Magnetization curves of an Ising model on the Kekulé-distorted honeycomb lattice, with J₁, J₂, J₃, J₄ and J₅

The infinite Kekulé-distorted honeycomb lattice has sites (0,−2), (2,−2), (−2,0), (2,0), (−2,2), (0,2), repeated with periods (7,0) and (0,7), with metric R² = x² + xy + y². Each site has a spin σ = ±1, and H = Σ J σᵢσⱼ, counting each pair once, with couplings labelled by symmetry class.

class | R² | example | pairs per site
1 | 4 | (2,0) to (0,2) | 1
2 | 9 | (2,0) to (5,0) | 1/2
3 | 12 | (−2,0) to (0,2) | 1
4 | 16 | (−2,0) to (2,0) | 1/2
5 | 19 | (5,0) to (0,2) | 2

Bound the least energy per site E₀ at each magnetization M from 0 to 1, for (J₁, J₂, J₃, J₄, J₅) = (6, 3, 1, 2, 2), (4, 3, 2, 2, 1) and (10, 1, 1, 3, 2).

With spatial averages M = ⟨σ⟩ and C = ⟨σᵢσⱼ⟩, the energy per site is E = J₁C₁ + (1/2)J₂C₂ + J₃C₃ + (1/2)J₄C₄ + 2J₅C₅. An inequality that holds in every state of a small cluster can be averaged over all the cluster's symmetry images. That makes it a linear constraint on these moments in any configuration, periodic or not. Below, a, b, c, … are the values on a cluster's sites, in order, and brackets give the classes of their pairs. Coexisting domains of two structures attain the chord between their points (M, E). Kanamori's method proves a chord to be E₀ by writing E minus the chord as a sum of nonnegative terms.

For (6, 3, 1, 2, 2), E = 6C₁ + (3/2)C₂ + C₃ + C₄ + 4C₅. A search of periodic cells suggests these structures, with moments (M, C₁, C₂, C₃, C₄, C₅):
I: σ = −1 only where 2x + y ≡ 2, 5, 10, 11 mod 14 (12-site cell); (0, −1, 1/3, 1, −1, −1/3); E = −41/6
II: σ = −1 only where x − y ≡ 2, 5, 12, 17, 18, 23 mod 28 (24-site cell); (1/6, −2/3, 0, 2/3, −2/3, −1/3); E = −16/3
III: σ = −1 only where x − y ≡ 2, 12, 17, 18 mod 21 (18-site cell); (1/3, −1/3, −1/3, 1, −1/3, −1/3); E = −19/6
IV: σ = −1 only where 2x + y ≡ 2, 11 mod 14 (12-site cell); (1/2, 0, 0, 1/3, 0, 0); E = 1/3
V: σ = −1 only where x − y ≡ 3 mod 7 (6-site cell); (2/3, 1/3, 1/3, 1/3, 1/3, 1/3); E = 9/2
VI: σ = +1 everywhere; (1, 1, 1, 1, 1, 1); E = 27/2

On the pair a (2,0), b (0,2) [in class 1], L₁ = ⟨(1−a)(1−b)⟩ = 1 − 2M + C₁ ≥ 0.
On the equilateral triangle a (5,0), b (0,2), c (2,5) [all pairs in class 5], ⟨(a+b+c)²⟩ = 3 + 6C₅ ≥ 1, as the sum is odd, so L₂ = 1 + 3C₅ ≥ 0.
On (2,0), (5,0), (0,2) [ac in class 1; ab in 2; bc in 5], (a+b+c)² ≥ 1 gives L₃ = 1 + C₁ + C₂ + C₅ ≥ 0.
On the rectangle a (0,−2), b (−2,0), c (2,0), d (0,2) [ab, cd in 1; ac, bd in 3; ad, bc in 4], ⟨(a+b+c+d−1)²⟩ = 5 − 8M + 4C₁ + 4C₃ + 4C₄ ≥ 1, so L₄ = 1 − 2M + C₁ + C₃ + C₄ ≥ 0.
Chord I–II is exact, as E − (9M − 41/6) = (7/2)L₁ + (5/6)L₂ + (3/2)L₃ + L₄ ≥ 0.
On (−2,0), (2,0) [in class 4], L₅ = ⟨(1−a)(1−b)⟩ = 1 − 2M + C₄ ≥ 0.
On a (2,−2), b (2,0), c (5,0), d (0,2) [ab, bd in 1; bc in 2; ad in 3; ac, cd in 5], ⟨(a+b+c+d−1)²⟩ = 5 − 8M + 4C₁ + 2C₂ + 2C₃ + 4C₅ ≥ 1, so L₆ = 2 − 4M + 2C₁ + C₂ + C₃ + 2C₅ ≥ 0.
Chord II–III is exact, as E − (13M − 15/2) = (7/2)L₁ + (1/2)L₂ + (1/2)L₃ + L₅ + L₆ ≥ 0.
On (5,0), (0,2) [in class 5], L₇ = ⟨(1−a)(1−b)⟩ = 1 − 2M + C₅ ≥ 0.
On (2,0), (5,0) [in class 2], L₈ = ⟨(1−a)(1−b)⟩ = 1 − 2M + C₂ ≥ 0.
On a cluster of 8 sites, optimized weights (not listed), checked on all 2⁸ states, give L₉ = 20 − 44M + 12C₁ + 3C₂ + 6C₃ + 3C₄ + 16C₅ ≥ 0.
Chord III–IV is exact, as E − (21M − 61/6) = 4L₁ + (1/2)L₅ + (4/3)L₇ + L₈ + (1/6)L₉ ≥ 0.
On the regular hexagon a (0,−2), b (2,−2), c (−2,0), d (2,0), e (−2,2), f (0,2) [ab, ac, bd, ce, df, ef in 1; ad, ae, bc, bf, cf, de in 3; af, be, cd in 4], ⟨(a+b+c+d+e+f−3)²⟩ = 15 − 36M + 12C₁ + 12C₃ + 6C₄ ≥ 1, so L₁₀ = 7 − 18M + 6C₁ + 6C₃ + 3C₄ ≥ 0.
Chord IV–V is exact, as E − (25M − 73/6) = 5L₁ + (1/2)L₅ + 4L₇ + (3/2)L₈ + (1/6)L₁₀ ≥ 0.
On (−2,0), (0,2) [in class 3], L₁₁ = ⟨(1−a)(1−b)⟩ = 1 − 2M + C₃ ≥ 0.
Chord V–VI is exact, as E − (27M − 27/2) = 6L₁ + L₅ + 4L₇ + (3/2)L₈ + L₁₁ ≥ 0.

So in a field, with energy E − hM, M = 0 for 0 < h < 9, M = 1/6 for 9 < h < 13, M = 1/3 for 13 < h < 21, M = 1/2 for 21 < h < 25, M = 2/3 for 25 < h < 27 and M = 1 for h > 27. A linear program at fixed M also bounds E₀, starting from the range that the one-site moment leaves each term alone (Fréchet's inequalities). The table gives its bound at the M of I, II, III, IV and V as larger clusters are admitted, and the worst gap there, relative to the 41/6 by which I beats a random arrangement with the same M, which has E = 0.

M | 0 | 1/6 | 1/3 | 1/2 | 2/3 | gap
each term alone (Fréchet) | −27/2 | −9 | −9/2 | 0 | 9/2 | 98%
plus L on ≤ 3 sites | −53/6 | −20/3 | −9/2 | 0 | 9/2 | 29%
plus L on ≤ 4 sites | −41/6 | −16/3 | −19/6 | 0 | 9/2 | 4.9%
plus L on ≤ 6 sites | −41/6 | −16/3 | −19/6 | 1/3 | 9/2 | 0
plus L on ≤ 8 sites | −41/6 | −16/3 | −19/6 | 1/3 | 9/2 | 0

For (4, 3, 2, 2, 1), E = 4C₁ + (3/2)C₂ + 2C₃ + C₄ + 2C₅. The candidates are:
I: M = 0, E = −19/6
II: M = 1/6, E = −8/3
VII: σ = −1 only at (0,−5), (5,−5), (−5,−2), (−2,0), (5,0), (0,2), (2,5), (7,5), (−5,7), with periods (14,0), (0,14) (24-site cell); (1/4, −1/2, −1/2, 1/2, −1/2, 0); E = −9/4
VIII: σ = −1 only where 2x − y ≡ 1, 10, 11, 12 mod 14 (12-site cell); (1/3, −1/3, −1/3, 1/3, −1/3, 0); E = −3/2
IV: M = 1/2, E = 2/3
V: M = 2/3, E = 7/2
VI: M = 1, E = 21/2

On the sites of L₁₀, ⟨(a+b+c+d+e+f−1)²⟩ = 7 − 12M + 12C₁ + 12C₃ + 6C₄ ≥ 1, so L₁₂ = 1 − 2M + 2C₁ + 2C₃ + C₄ ≥ 0.
Chord I–II is exact, as E − (3M − 19/6) = (1/2)L₁ + (1/6)L₂ + (3/2)L₃ + L₁₂ ≥ 0.
Chord II–VII is exact, as E − (5M − 7/2) = (1/2)L₁ + L₃ + (1/4)L₅ + (1/2)L₆ + (3/4)L₁₂ ≥ 0.
Chord VII–VIII is exact, as E − (9M − 9/2) = L₁ + (1/2)L₅ + L₆ + (1/2)L₈ + (1/2)L₁₂ ≥ 0.
On a cluster of 8 sites, optimized weights (not listed), checked on all 2⁸ states, give L₁₃ = 20 − 44M + 12C₁ + 7C₂ + 6C₃ + 3C₄ + 12C₅ ≥ 0.
Chord VIII–IV is exact, as E − (13M − 35/6) = L₁ + (1/3)L₈ + (1/6)L₁₀ + (1/6)L₁₃ ≥ 0.
Chord IV–V is exact, as E − (17M − 47/6) = 2L₁ + 2L₇ + (3/2)L₈ + (1/3)L₁₀ ≥ 0.
Chord V–VI is exact, as E − (21M − 21/2) = 4L₁ + L₅ + 2L₇ + (3/2)L₈ + 2L₁₁ ≥ 0.
So M = 0 for 0 < h < 3, M = 1/6 for 3 < h < 5, M = 1/4 for 5 < h < 9, M = 1/3 for 9 < h < 13, M = 1/2 for 13 < h < 17, M = 2/3 for 17 < h < 21 and M = 1 for h > 21. At M = 0 the linear program's bound, with Fréchet's inequalities always kept, drops from −19/6 to −89/26 without L₂, −9/2 without L₃ and −25/6 without L₁₂. No other single L matters there.

For (10, 1, 1, 3, 2), E = 10C₁ + (1/2)C₂ + C₃ + (3/2)C₄ + 4C₅. The candidates are:
I: M = 0, E = −35/3
II: M = 1/6, E = −25/3
IX: σ = −1 only where 2x + y ≡ 2, 5 mod 14 (12-site cell); (1/3, −1/3, 1, 1/3, −1/3, −1/3); E = −13/3
IV: M = 1/2, E = 1/3
V: M = 2/3, E = 17/3
VI: M = 1, E = 17

Chord I–II is exact, as E − (20M − 35/3) = (17/2)L₁ + (7/6)L₂ + (1/2)L₃ + L₅ + (1/2)L₁₂ ≥ 0.
On a (2,−2), b (2,0), c (5,0), d (−2,2), e (0,2), f (5,2), g (0,5), add these lines, whose means follow the arrows:
  −(f + g) − 2(a + b + c + d + e) → −12M
  ab + be + cf + de → 4C₁
  bc → C₂
  ae + bd → 2C₃
  ad → C₄
  ac + bf + bg + ce + dg + fg → 6C₅
Over 2⁷ states the least sum is −6, so L₁₄ = 6 − 12M + 4C₁ + C₂ + 2C₃ + C₄ + 6C₅ ≥ 0.
Chord II–IX is exact, as E − (24M − 37/3) = 8L₁ + (1/3)L₂ + L₅ + (1/2)L₁₄ ≥ 0.
Chord IX–IV is exact, as E − (28M − 41/3) = 8L₁ + L₅ + (4/3)L₇ + (1/6)L₉ ≥ 0.
Chord IV–V is exact, as E − (32M − 47/3) = 9L₁ + L₅ + 4L₇ + (1/2)L₈ + (1/6)L₁₀ ≥ 0.
Chord V–VI is exact, as E − (34M − 17) = 10L₁ + (3/2)L₅ + 4L₇ + (1/2)L₈ + L₁₁ ≥ 0.
So M = 0 for 0 < h < 20, M = 1/6 for 20 < h < 24, M = 1/3 for 24 < h < 28, M = 1/2 for 28 < h < 32, M = 2/3 for 32 < h < 34 and M = 1 for h > 34. At M = 0 the linear program's bound drops from −35/3 to −38/3 without L₂ and −12 without L₃. No other single L matters there.

The searches whose results were kept took 1 s.